Bosons with attraction between neighbours on the ABB chain at filling 1/2

Each site of the infinite ABB chain (the pattern A, B, B repeats) holds any number of bosons, n = b†b. An A site (1/3 of all) has 2 AB bonds, and a B site has 1 AB bond and 1 BB bond.
H = −Σ_AB K_ij − ½ Σ_BB K_ij − 0.1 Σ_AB n_i n_j − 0.05 Σ_BB n_i n_j + Σ u_i, with K_ij = b_i†b_j + h.c. and u = ½n(n − 1), to which B sites add (2/3)n.
Bound e, the lowest energy per site at mean density ⟨n⟩ = 1/2.

Bounds and percentage ranges are rounded outwards (lower ends down, upper ends up), and the tail's coefficients down. Gaps and other percentages come from the printed numbers.

Anderson's bound writes H as a sum of overlapping cluster Hamiltonians h, each at least its lowest level. A chemical potential handles the density: replacing u by v = u + 1.04n shifts e by 0.52. Each h conserves N = Σ n, so small N can be diagonalized (levels at or near the minimum are rounded down, to certified floors). For the tail of large N, h is bounded by a sum of one-site floors, since ±K_ij ≤ n_i + n_j, and 2n_i n_j ≤ n_i² + n_j².
An AB bond, from A to B, has h = −K₁₂ − 0.1n₁n₂ + ½v₁ + (2/3)v₂. On |0, 2⟩, |1, 1⟩, |2, 0⟩ it is [662/225, −√2, 0; −√2, 701/450, −√2; 0, −√2, 1.54]. For N = 0…4 the lowest levels are 0, −0.21774, −0.2152, 0.0105, 0.463. For whole n the floor is 0.2n² − 0.73n ≥ 0.7n − 2.52 on A and (17/60)n² − (44/225)n ≥ 0.7n − 148/225 on B, so h ≥ 0.7N − 143/45, which is at least 0.32222 from N = 5 on.
A BB bond has h = −½K₁₂ − 0.05n₁n₂ + (1/3)(v₁ + v₂). On |1, 1⟩, |2, 0⟩ (symmetrized) it is [979/900, −1; −1, 331/225]. For N = 0…2 the lowest levels are 0, 0.0689, 0.2612. For whole n the floor is (17/120)n² − (22/225)n ≥ 0 on each end, so h ≥ 0 for all N.
So e ≥ −0.52 + 2/3 × (−0.21774) + 1/3 × 0 ≥ −0.6652.

For the star of bonds around an A site, let h be 0.83u + 0.84n at the centre, plus the mean of 1.26u + 1.18n − 1.62K − 0.152n n_centre over its 2 AB neighbours. For N = 0…4 the lowest levels are 0, −0.2237, −0.22584, −0.0321, 0.3532. For whole n the floor is 0.339n² − 1.195n ≥ 0.6n − 2.334 on the centre and 0.277n² − 0.115n ≥ 0.6n − 0.438 on each of 2 tips, so h ≥ 0.6N − 3.21, which is at least −0.21 from N = 5 on.
For the star of bonds around a B site, let h be 0.27u + 0.3n at the centre, plus 0.085u + 0.105n − 0.19K − 0.024n n_centre for its AB neighbour, plus 0.1u + 0.16n − 0.25K − 0.025n n_centre for its BB neighbour. For N = 0…6 the lowest levels are 0, −0.0302, −0.03126, −0.0023, 0.0571, 0.1473, 0.2686. For whole n the floor is 0.1105n² − 0.095n ≥ 0.06n − 0.0445 on the centre, 0.0305n² − 0.1275n ≥ 0.06n − 0.288 on one tip and 0.0375n² − (11/150)n ≥ 0.06n − 7/60 on one tip, so h ≥ 0.06N − 0.44917, which is at least −0.02917 from N = 7 on.
The stars add up to H with u replaced by u + 1.05n, so e ≥ −0.525 + 1/3 × (−0.22584) + 2/3 × (−0.03126) ≥ −0.6212.

Trial states bound e from above. The best Gutzwiller product of one-site states that was found has probabilities P(0), P(1), … ≈ 0.426, 0.437, 0.122, 0.014, 0.001, <0.001, … with |⟨b⟩| = 0.84 on A, and 0.659, 0.297, 0.041, 0.003, <0.001, … with |⟨b⟩| = 0.62 on B. From its unrounded amplitudes, on-site energy 0.260933, neighbours' interaction −0.021225 and hopping −0.815302 give e ≤ −0.5755. Products of clusters of 2 sites, holding 1/2 of the AB bonds and 1/2 of the BB bonds, give −0.5801. Matrix-product states of bond dimension 2, 4, 8 and 12 give −0.5952, −0.5974, −0.5976 and −0.5977.

In the table, a cluster's bonds first have equal weights within a class, each with its share of its ends. Then each u, n, K_ij and n_i n_j gets its own weight. The chemical potential is optimized for every entry. Sectors up to the listed N are certified one by one, on symmetric states, which hold the lowest level by Perron–Frobenius. An asterisk means that the tail's floor is reached, so a higher N could do better. Gaps from the reweighted bounds to −0.5977 are relative to T = 0.812, the size of the hopping energy in the matrix-product state.
clusters | sites | N ≤ | states in the largest sector | e ≥ (equal) | e ≥ (reweighted) | gap | seconds
bonds | 2, 2 | 24 | 25 | −0.6646 | −0.6450* | 5.8% | 0.2
stars | 3, 3 | 8 | 45 | −0.6381 | −0.6204 | 2.8% | 0.3
4 consecutive sites | 4, 4 | 13 | 560 | −0.6219 | −0.6148* | 2.1% | 2
5 consecutive sites | 5, 5 | 13 | 2380 | −0.6163 | −0.6083 | 1.3% | 3
6 consecutive sites | 6, 6 | 18 | 33649 | −0.6118 | −0.6075* | 1.2% | 23

For the 6 consecutive sites, leaving the weights of n, of u or of the bonds unoptimized gives −0.6079, −0.6084 or −0.6093. With all weights free, also making equivalent sites agree on every P(n) up to n = 4 is inconclusive, as that search ended with a weaker bound. Thus −0.6075 ≤ e ≤ −0.5977, and the Gutzwiller bound is too high by 2.7% to 4.0% of T.

With the hopping scaled by s, using reweighted 5 consecutive sites:
s | e ≥ | Gutzwiller e ≤ | its largest |⟨b⟩|
1/4 | −0.0250 | −0.0021 | 0.77
1/2 | −0.2080 | −0.1780 | 0.85
3/4 | −0.4053 | −0.3735 | 0.84
5/4 | −0.8139 | −0.7805 | 0.83
3/2 | −1.0210 | −0.9872 | 0.83
2 | −1.4377 | −1.4033 | 0.82
As e is concave in s, the true hopping energy at s = 1 is at least (−1.4377 + 0.5977)/1 = −0.84 and at most (−0.5977 + 0.208)/0.5 = −0.7794.